Ground state of 27 particles with the Coulomb repulsion 1/r on an open cylinder

27 identical classical particles lie on the cylinder ρ = 1, 0 ≤ z ≤ 8 (ρ is the distance from the z axis). Each of the 351 pairs adds v = 1/r, with r the straight-line distance. Enclose the lowest energy E₀ over all configurations.

Bounds are rounded outwards (lower ones down, upper ones up). Gaps come from the printed bounds, and shares of the gap are rounded so that they add up.

The tangent in r² at r = 5.94 gives v ≥ 0.25252 − 0.0023857r² (rounded outwards). All points lie in a ball of squared radius 17, so Σ_pairs r² ≤ 12393, and E₀ ≥ 59.0. A regular 27-gon at ρ = 1 has the distances 0.232, 0.461, 0.684, 0.898, 1.099, 1.286, 1.455, 1.604, 1.732, 1.836, 1.916, 1.97, 1.997. Unrounded, they give v = 4.31, 2.17, 1.46, 1.11, 0.910, 0.778, 0.687, 0.623, 0.577, 0.545, 0.522, 0.508, 0.501, so E₀ ≤ 397.

The best of 600 numerical descents (point group D3h), with its particles grouped by place on the meridian, and with distances and energies from the unrounded positions:
particles | ρ | z | azimuths φ (°) | nearest r | Σv within
6 | 1 | 0 | 0 61 120 181 240 301 | 0.986 | 10.97
3 | 1 | 1.392 | 30 150 270 | 1.488 | 1.73
3 | 1 | 2.649 | 90 210 330 | 1.606 | 1.73
3 | 1 | 4 | 30 150 270 | 1.681 | 1.73
3 | 1 | 5.351 | 90 210 330 | 1.606 | 1.73
3 | 1 | 6.608 | 30 150 270 | 1.488 | 1.73
6 | 1 | 8 | 0 61 120 181 240 301 | 0.986 | 10.97
Pairs between rows add 90.75. The total, verified and rounded up, gives E₀ ≤ 121.34.

Let K(x, x′) = Σ_m K_m(s, s′) cos m(φ − φ′), s being the place on the meridian. If each K_m is a positive semidefinite form in a few functions of s, then Σ_ij K, with i = j included, is a sum of squares. Subtracting it and sharing the one-body terms among the pairs gives E₀ ≥ 351 min [v − 2K(x, x′) + W(x) + W(x′)] with W = −K(x, x)/26. With functions adapted to the trial configuration above, a semidefinite program picks K at sampled positions, and the minimum is then bounded rigorously on small cells that cover all positions. Its dual, the relaxed optimum, is a pair distribution that no configuration need have. The table gives its (uncertified) particle count and mean z in zones cut midway between the rows above. Gaps are relative to 27a|v′(a)| = 18.1, with a = 1.49 the median nearest distance.
functions for m = 0, 1, … | relaxed optimum | lower bound | gap | seconds
7 4 | 8.17 at ≈0, 0.23 at 1.76, 3.45 at 2.23, 3.31 at 4, 3.45 at 5.77, 0.23 at 6.24, 8.16 at 8 | 111.2 | 56% | 6.1
8 7 4 | 7.65 at ≈0, 1.76 at 1.92, 2.16 at 2.24, 3.87 at 4, 2.81 at 5.81, 1.1 at 6.13, 7.65 at 8 | 116.32 | 28% | 6.6
12 10 9 6 | 6.66 at ≈0, 2.68 at 1.51, 2.73 at 2.66, 2.87 at 4, 2.74 at 5.34, 2.66 at 6.49, 6.66 at 8 | 120.19 | 6.4% | 9.0
13 12 12 12 11 7 | 6.28 at ≈0, 3.44 at 1.57, 2.78 at 2.96, 2.05 at 4.02, 2.72 at 5.05, 3.44 at 6.43, 6.29 at 8 | 121.18 | 0.88% | 24
13 12 12 12 12 9 4 | 6.25 at ≈0, 3.44 at 1.56, 2.75 at 2.93, 2.13 at 4, 2.74 at 5.07, 3.44 at 6.44, 6.25 at 8 | 121.18 | 0.88% | 17

A harmonic costs nothing on a thin ring where its own sum vanishes. On the trial's first row of 6, the unrounded angles give Σ_ij cos m(φ − φ′) = 0, 0, 0.02, 0, 0, 35.91 for m = 1 to 6. Of the best kernel's gap of 0.16 (with shares from unrounded values), 12% is the trial's Σ_ij K, led by m = 0 (11%). Passing from sampled positions to whole cells loses 47%, and the rest is pairs above the minimum.

The number n of particles with 2 < z < 6 is 9 in the trial and 7.62 in the best kernel's relaxed optimum. Once n is fixed, pairs with two, one or no particles there can have separate minima. For n = 9 a new kernel gives 36 × 0.34612 + 162 × 0.3455 + 153 × 0.34496 ≥ 121.21. One more kernel is made for n = 0 to 8 together and one for n = 10 to 27 together (80 s in all), and each n takes the best bound from any kernel, the earlier ones included:
n | E, at least
0 to 2 | 121.18
3 to 7 | 121.19
8 | 121.20
9 | 121.21
10 | 121.23
11 | 121.27
12 | 121.30
13 | 121.33
14 to 27 | 121.36
Bounds above 121.34 rule out all but n = 0 to 13 for a ground state. In all, 121.18 ≤ E₀ ≤ 121.34, a gap of 0.88% against the tangent's 344%.